An exciton screened by a two-dimensional electron gas in a magnetic field

Static Thomas–Fermi screening with length r₀ = 30 gives v = 1/r − ∫₀^∞ e^(−t) dt/√(r² + 900t²). In excitonic units the relative motion in the continuum plane has H = −½∇² + V, with V = −v + 0.005r² for equal masses and zero pseudomomentum in a field B = 0.2. Enclose E, the lowest level with angular momentum m = 0.

Bounds are rounded outwards (lower ones down, upper ones up), and coefficients so as to raise the parabola. Gaps and percentages come from the printed numbers.

Near 0, v ≈ 1/r − (1/30) ln(33.69/r), and far out v ≈ 900/r³ − 7290000/r⁵. Since V ≥ −1/r, the Coulomb level with no nodes, n = 1/2, gives E ≥ −1²/(2·0.5²) = −2. V is concave in r², so it lies below the parabola −1.365 + 0.4889r² that touches at r = 1. Its frequency is ω = √0.9778, so E ≤ −1.365 + ω ≤ −0.376.

The positive function ψ = (r + 0.38)^(−0.01064) exp(−1.972r) has
  Hψ/ψ = V − 1.944392 + 1/r − 0.03498208/(r + 0.38) − 0.0053766048/(r + 0.38)².
Interval arithmetic shows that this exceeds −1.86 everywhere, so by Barta's theorem E does too.
Some values, each from the unrounded v:
r | r·v | V | parabola | Hψ/ψ
0.02 | 0.995 | −49.8 | −1.36 | −1.82
0.05 | 0.989 | −19.8 | −1.36 | −1.84
0.1 | 0.981 | −9.81 | −1.36 | −1.85
0.3 | 0.953 | −3.18 | −1.32 | −1.85
0.4 | 0.941 | −2.35 | −1.29 | −1.85
0.5 | 0.930 | −1.86 | −1.24 | −1.85
0.8 | 0.900 | −1.12 | −1.05 | −1.85
1 | 0.882 | −0.877 | −0.876 | −1.85
3 | 0.749 | −0.205 | 3.04 | −1.83

Temple's E ≥ ⟨H⟩ − variance/(ρ − ⟨H⟩) needs a floor ρ under all but one level of m = 0. Counting nodes in a staircase below V gives ρ = −0.09. The trial φ = exp(−2r) has Hφ = (−2)exp(−2r) + (V + 1/r)φ, so ⟨H⟩ ≈ 2.000 − 3.850 + 0.002 = −1.848, the first term being kinetic, with variance 6.05e-4. Subtracting 6.05e-4/1.76 gives E ≥ −1.849.

Lehmann's and Ritz's bounds from (1 + (α − 2)r)exp(−αr), with a geometric sequence of α chosen afresh in each row. The moments (uncertified) are Ritz's, and the variance is that of the mixture with the highest Temple bound. Gaps are relative to the last ⟨v⟩.
functions | first α | ratio | ⟨r⟩ | ⟨v⟩ | variance | lower | upper | gap/⟨v⟩ | seconds, given the α
1 | 2 | – | 0.500 | 3.85 | 6.1e-4 | −1.84858 | −1.84823 | 9.2e-5 | 0.05
2 | 2 | 1.5 | 0.504 | 3.82 | 3.3e-5 | −1.848365 | −1.848346 | 5.0e-6 | 0.03
3 | 2 | 1.5 | 0.504 | 3.82 | 2.2e-5 | −1.8483554 | −1.8483462 | 2.4e-6 | 0.03
5 | 2 | 1.5 | 0.504 | 3.82 | 2.8e-6 | −1.8483480 | −1.8483467 | 3.4e-7 | 0.04

So −1.8483480 ≤ E ≤ −1.8483467. Half of the variance comes from r < 0.14 with one function, and from r < 0.067 with 5. Relative to ⟨v⟩, the earlier lower bounds fall short of the best upper one by 4.0% (Coulomb) and 0.31% (Barta).

Varying r₀:
r₀ | parabola | lower | upper
10.5 | −0.254 | −1.6683 | −1.6682
21 | −0.341 | −1.8010 | −1.8009
30 | −0.376 | −1.8484 | −1.8483
42 | −0.402 | −1.8833 | −1.8832
84 | −0.439 | −1.9325 | −1.9324